From DG towards DQG, one inequality at a time: H₂CPPCH₂, (4e, 4o)

The model geometry is planar C2h, with these bond lengths in Å: C1–P1, C2–P2 1.67; P1–P2 2.21; C1–H1, C2–H3 1.09; C1–H2, C2–H4 1.09. Angles: P2–P1–C1 99°, H1–C1–P1 119°, H2–C1–P1 125°. Dihedrals: C2–P2–P1–C1 180°, P2–P1–C1–H1 180°. H is the Coulomb Hamiltonian of 4 electrons in the 4 natural orbitals of a ¹Ag CASSCF/def2-SVP solution, with 21 inner orbitals (10 ag, 1 bg, 1 au, 9 bu) kept full. This finite model is defined by its integrals in double precision, and its lower bounds say nothing about the continuum.

Orbitals (C2h labels; main atomic weights):
1 (au): π(C–P, P–P); P 3p 61%, C 2p 38%
2 (bg): π(C–P); C 2p 60%, P 3p 39%
3 (au): π*(C–P); C 2p 61%, P 3p 38%
4 (bg): π*(C–P, P–P); P 3p 60%, C 2p 40%

The determinant Φ with occupations |2200⟩ lies at −759.1966 hartree. E is H's lowest singlet eigenvalue, in millihartree (mEh) from there, and −E will be called the correlation energy. Starting from the DG lower bound, how much does each short violated inequality of type Q buy?

Energy bounds are rounded outwards (lower ones down, upper ones up). The gaps and percentages that follow come from the printed numbers.

⟨H⟩ is linear in the one- and two-electron density matrices (the moments), so its minimum under conditions that every state obeys is a lower bound, here certified in interval arithmetic. The minimizing moments are called the optimum. With annihilators a, occupations n = a†a and their total N, ⟨B†B⟩ ≥ 0 for any linear combination B of monomials aa (D), a†a† (Q) or a†a (G). The moments are spin-invariant, and obey the sum rules ⟨X(N − 4)⟩ = ⟨XS_z⟩ = 0 for X = 1 or a†a.

Full CI (12 ¹Ag functions) gives a state Ψ with the leading weights |2200⟩ 0.882, |1111⟩ 0.052, |2020⟩ 0.034, |0220⟩ 0.010, |2002⟩ 0.0095, |0202⟩ 0.0086 and occupations 1.904, 1.854, 0.147, 0.095. Ψ proves E ≤ −58.554 and is numerically exact, so a lower bound's gap to that is its own slack. DG gives E ≥ −59.352, a gap of 1.4% of the correlation energy, and DQG gives E ≥ −58.942 (0.66%, in 0.02 s). Each step below finds a few monomials that expose a violation in the last optimum, imposes the condition on all their combinations (a small block of its matrix), and minimizes again. Progress is given as a share of the way from DG to DQG. Moments are uncertified, and those of the DG optimum include the occupations 1.906, 1.848, 0.147, 0.100.

Step 1. The optimum violates Q on orbitals 1 [π(C–P, P–P)], 3 [π*(C–P)] and 4 [π*(C–P, P–P)]. Take B₁ = a†₄↑a†₄↓, B₂ = a†₃↑a†₃↓ and B₃ = a†₁↑a†₁↓.
rounded mean of | Ψ | DG
B₁†B₁ = (1−n₄↑)(1−n₄↓) = 1 − n₄↑ − n₄↓ + n₄↑n₄↓ | 0.926 | 0.935
B₂†B₂ = (1−n₃↑)(1−n₃↓) = 1 − n₃↑ − n₃↓ + n₃↑n₃↓ | 0.901 | 0.911
B₃†B₃ = (1−n₁↑)(1−n₁↓) = 1 − n₁↑ − n₁↓ + n₁↑n₁↓ | 0.022 | 0.022
B₁†B₂ = a₄↓a₄↑a†₃↑a†₃↓ = a†₃↑a†₃↓a₄↓a₄↑ | 0.027 | 0.033
B₁†B₃ = a₄↓a₄↑a†₁↑a†₁↓ = a†₁↑a†₁↓a₄↓a₄↑ | −0.097 | −0.130
B₂†B₃ = a₃↓a₃↑a†₁↑a†₁↓ = a†₁↑a†₁↓a₃↓a₃↑ | −0.099 | −0.098
For B = B₁ + B₂ + 7B₃, the last column gives ⟨B†B⟩ = 0.935 + 0.911 + 49×0.022 + 2×0.033 − 14×0.130 − 14×0.098 = −0.202, against 0.215 in Ψ. Then E ≥ −59.331, up by 0.021, and 5.1% of the way.

Step 2. The optimum violates Q on orbitals 1 [π(C–P, P–P)], 2 [π(C–P)], 3 [π*(C–P)] and 4 [π*(C–P, P–P)]. Take B₁ = a†₂↑a†₄↓, B₂ = a†₁↑a†₁↓ and B₃ = a†₁↑a†₃↓.
rounded mean of | Ψ | after step 1
B₁†B₁ = (1−n₂↑)(1−n₄↓) = 1 − n₂↑ − n₄↓ + n₂↑n₄↓ | 0.0485 | 0.0479
B₂†B₂ = (1−n₁↑)(1−n₁↓) = 1 − n₁↑ − n₁↓ + n₁↑n₁↓ | 0.0220 | 0.0286
B₃†B₃ = (1−n₁↑)(1−n₃↓) = 1 − n₁↑ − n₃↓ + n₁↑n₃↓ | 0.0231 | 0.0213
B₁†B₂ = a₄↓a₂↑a†₁↑a†₁↓ = a†₁↑a†₁↓a₄↓a₂↑ | −0.0020 | 0.0034
B₁†B₃ = a₄↓a₂↑a†₁↑a†₃↓ = a†₁↑a†₃↓a₄↓a₂↑ | 0.0331 | 0.0320
B₂†B₃ = −(1 − n₁↑)a†₃↓a₁↓ | −0.0020 | −0.0020
For B = 4B₁ − B₂ − 6B₃, the last column gives ⟨B†B⟩ = 16×0.0479 + 0.0286 + 36×0.0213 − 8×0.0034 − 48×0.0320 − 12×0.0020 = −0.0254, against 0.0328 in Ψ. Then E ≥ −59.321, up by 0.010, and 7.6% of the way.

Step 3. The optimum violates Q on orbitals 2 [π(C–P)], 3 [π*(C–P)] and 4 [π*(C–P, P–P)]. Take B₁ = a†₄↑a†₄↓, B₂ = a†₃↑a†₃↓ and B₃ = a†₂↑a†₂↓.
rounded mean of | Ψ | after step 2
B₁†B₁ = (1−n₄↑)(1−n₄↓) = 1 − n₄↑ − n₄↓ + n₄↑n₄↓ | 0.92644 | 0.93586
B₂†B₂ = (1−n₃↑)(1−n₃↓) = 1 − n₃↑ − n₃↓ + n₃↑n₃↓ | 0.90050 | 0.91226
B₃†B₃ = (1−n₂↑)(1−n₂↓) = 1 − n₂↑ − n₂↓ + n₂↑n₂↓ | 0.04672 | 0.05435
B₁†B₂ = a₄↓a₄↑a†₃↑a†₃↓ = a†₃↑a†₃↓a₄↓a₄↑ | 0.02723 | 0.03235
B₁†B₃ = a₄↓a₄↑a†₂↑a†₂↓ = a†₂↑a†₂↓a₄↓a₄↑ | −0.09699 | −0.10603
B₂†B₃ = a₃↓a₃↑a†₂↑a†₂↓ = a†₂↑a†₂↓a₃↓a₃↑ | −0.17836 | −0.20102
For B = B₁ + 2B₂ + 9B₃, the last column gives ⟨B†B⟩ = 0.93586 + 4×0.91226 + 81×0.05435 + 4×0.03235 − 18×0.10603 − 36×0.20102 = −0.02861, against 0.25490 in Ψ. Then E ≥ −59.320, up by 0.001, and 7.8% of the way.

Step 4. The optimum violates Q on orbitals 1 [π(C–P, P–P)], 2 [π(C–P)], 3 [π*(C–P)] and 4 [π*(C–P, P–P)]. Take B₁ = a†₁↑a†₂↓, B₂ = a†₂↓a†₃↑ and B₃ = a†₁↓a†₄↑.
rounded mean of | Ψ | after step 3
B₁†B₁ = (1−n₁↑)(1−n₂↓) = 1 − n₁↑ − n₂↓ + n₁↑n₂↓ | 0.029156 | 0.032279
B₂†B₂ = (1−n₂↓)(1−n₃↑) = 1 − n₂↓ − n₃↑ + n₂↓n₃↑ | 0.021294 | 0.015391
B₃†B₃ = (1−n₁↓)(1−n₄↑) = 1 − n₁↓ − n₄↑ + n₁↓n₄↑ | 0.021882 | 0.012345
B₁†B₂ = (1 − n₂↓)a†₃↑a₁↑ | −0.000329 | −0.002056
B₁†B₃ = a₂↓a₁↑a†₁↓a†₄↑ = a†₁↓a†₄↑a₂↓a₁↑ | −0.001078 | 0.000510
B₂†B₃ = a₃↑a₂↓a†₁↓a†₄↑ = a†₁↓a†₄↑a₃↑a₂↓ | 0.021273 | 0.013761
For B = B₁ + 8B₂ − 9B₃, the last column gives ⟨B†B⟩ = 0.032279 + 64×0.015391 + 81×0.012345 − 16×0.002056 − 18×0.000510 − 144×0.013761 = −0.006412, against 0.115242 in Ψ. Then E ≥ −59.318, up by 0.002, and 8.3% of the way.

Some later steps, taken in the same way:
step | type | the block's lowest eigenvalue | E ≥ | of the way | gap over −E
5 | Q | −0.000003 | −59.318 | 8.3% | 1.3%

At step 5, withdrawing the block of step 1, 2, 3 or 4 would cost 0.001, 0.013, 0.001 or 0.001 mEh. After step 5 the search finds nothing more to add. After step 5, the whole matrix still has an eigenvalue of −0.011 in Q.